The lowest S level of three bosons on a centre of charge 6: Temple's bound with correlated Gaussians

Three identical spinless bosons of unit mass and charge −1 move around a fixed charge Z = 6. In the continuum and in atomic units, H = Σᵢ(pᵢ²/2 − 6/rᵢ) + Σᵢ<ⱼ 1/rᵢⱼ. The sector S has L = 0 and even parity, with multiplets at E₁ ≤ E₂ ≤ …. Enclose E₁.

Bounds and ranges are rounded outwards (lower ends down, upper ends up), with c and η rounded up, and ρ − U down. The tables' gaps and shares come from the printed numbers.

Without repulsion S begins with 1s³ at −54; 1s²2s at −40.5. With hydrogenic orbitals of charge ζ, the repulsion in 1s³ S is, in Slater integrals, 3F⁰(1s,1s) = (15/8)ζ ≤ 1.8750ζ. So E₁ ≤ (3/2)(ζ² − 12ζ) + 1.8750ζ, or −43.335 at ζ = 5.38. Temple's inequality needs a proved ρ ≤ E₂ above the trial energy U, and −40.5 already qualifies. Bazley's inequality 1/r₁₂ ≥ P(P r₁₂ P)⁻¹P gives solvable Hamiltonians below H, where P projects on pairs from a set of hydrogenic and compact Slater-type orbitals. All omitted orbitals of each l are lowered to the first of them (marked ≥) and feel no repulsion, so the lowest state that uses one is infinitely degenerate, and caps every bound.
orbitals | states | cap (core + omitted orbitals) | E₁ ≥ | E₂ ≥
no repulsion | – | – | −54 | −40.5
1s–2s | 4 | S + ≥3s at −35.18 | −45.57 | −35.63
1s–3s + 5 compact | 59 | S + ≥4s at −33.66 | −43.90 | −34.82
1s–3s + 25 compact | 1237 | S + ≥4s at −33.58 | −43.66 | −34.62
1s–5s, 2p + 25 compact | 1636 | S + ≥6s at −32.95 | −43.66 | −34.61
We take ρ = −34.61.

Let ψ be a normalized sum of Gaussians exp(−Σ aᵢⱼ rᵢ·rⱼ), projected on S. Put U = ⟨H⟩, R = (H − U)ψ and σ = ‖R‖. No spectrum lies between E₁ and ρ, so ⟨(H − E₁)(H − ρ)⟩ ≥ 0, which is Temple's E₁ ≥ U − σ²/(ρ − U). Gaussians lack cusps, so it can pay to discount R at high momenta. Inserting a weight 1/(H + c) > 0 replaces σ² by (ρ + c)⟨R,(H + c)⁻¹R⟩. Split H into kinetic and potential energy, T + V. In this sector H ≥ −43.66, so a dilation gives 0.69T + V ≥ −43.66/0.69. Hence H + c ≥ 0.31(T + 4) for c = 64.6 ≥ 0.31 × 4 + 43.66/0.69. As (ρ + c)/0.31 ≤ 96.8, the weighted bound is E₁ ≥ U − 96.8η/(ρ − U), for any η ≥ ⟨R,(T + 4)⁻¹R⟩. In ball arithmetic, with gaps relative to a binding energy of about 11.1:
Gaussians | U | ρ − U | σ² | Temple | η | weighted | its gap | seconds
1 | −40.07 | 5.46 | 972 | −219 | 3.53 | −102.7 | 564% | 0.04
5 | −43.45 | 8.84 | 407 | −89.5 | 0.107 | −44.63 | 11% | 0.2
20 | −43.5488 | 8.93 | 105 | −55.4 | 0.00290 | −43.5803 | 0.28% | 1.5
60 | −43.551551 | 8.94 | 20.8 | −45.88 | 6.90×10⁻⁵ | −43.552299 | 0.0067% | 4.3
150 | −43.5516119 | 8.94 | 4.29 | −44.032 | 2.08×10⁻⁶ | −43.5516345 | 0.00020% | 14
350 | −43.55161306 | 8.94 | 1.23 | −43.690 | 8.05×10⁻⁷ | −43.55162178 | 0.000079% | 48

To get η, use 1/(T + 4) ≤ 2.61 Σ t·exp(−tT) over t = 0.1, 0.01, …. For three of the bases, here is ⟨R,exp(−tT)R⟩ with its rounded share of the sum. At all smaller t it's replaced by σ².
t | five Gaussians | 60 Gaussians | 350 Gaussians
0.1 | 0.0384 (9.5%) | 1.05×10⁻⁵ (4.0%) | 5.80×10⁻⁸ (1.9%)
0.01 | 1.16 (29%) | 4.21×10⁻⁴ (16%) | 6.21×10⁻⁶ (20%)
0.001 | 12.3 (30%) | 0.00869 (33%) | 1.25×10⁻⁴ (41%)
10⁻⁴ | 97.6 (24%) | 0.0663 (25%) | 6.82×10⁻⁴ (22%)
10⁻⁵ | 268 (6.6%) | 0.333 (13%) | 0.00246 (8.0%)
10⁻⁶ | – | 1.51 (5.7%) | 0.00710 (2.3%)
10⁻⁷ | – | 7.76 (2.9%) | 0.0194 (0.63%)
the rest | 407 (1.1%) | 20.8 (0.87%) | 1.23 (4.4%)

The last bound loses 96.8 × 8.05×10⁻⁷/8.94 = 8.72×10⁻⁶, where Temple's loses 1.23/8.94 = 0.138. Down the ladder the residual's effective kinetic energy σ²/η runs 280, 3800, 36000, 300000, 2.1×10⁶, 1.5×10⁶, against ⟨T⟩ ≈ 43.6. The earlier U lie 0.99, 0.95, 0.97, 0.90 and 0.56 times their η above the last U, whereas the bound has to allow for an error of 10.8η. The weighted bound first beats the comparison's −43.66 at 20 Gaussians. Choosing the share of T and c afresh, the last gap would be 0.00018% with ρ = −40.5, 0.000085% with ρ = −35.63, 0.000080% with ρ = −34.82, 0.000079% with ρ = −34.62 and 0.000078% if ρ reached −34.56, a separate upper bound on E₂.

Thus −43.55162178 ≤ E₁ ≤ −43.55161306, with the lower bound from the weighted column at 350 Gaussians. The S continuum starts at the lowest S level of two bosons, which a separate calculation puts in [−32.4062503, −32.4062461]. So E₁ is bound by 11.145362 to 11.145376. By Eckart, at most (U − E₁)/(ρ − E₁) ≤ 8.72×10⁻⁶/8.94 ≤ 9.8×10⁻⁷ of ψ's weight is in other levels. Uncertified, ψ has ⟨rᵢ⟩ = 0.2863, ⟨rᵢⱼ⟩ = 0.4253, ⟨1/rᵢ⟩ = 5.3752 and ⟨1/rᵢⱼ⟩ = 3.217, so ⟨V⟩ = −18 × 5.3752 + 3 × 3.217 ≈ −87.10.

The same method at other charges:
Z | ρ without repulsion | ρ with Bazley's | Gaussians | U | η | weighted
4 | −18 | −14.26 | 350 | −17.29995119 | 5.35×10⁻⁷ | −17.29995812
10 | −112.5 | −102.31 | 350 | −132.0532414 | 1.72×10⁻⁶ | −132.0532606
18 | −364.5 | −345.70 | 350 | −453.0544297 | 4.10×10⁻⁶ | −453.0544700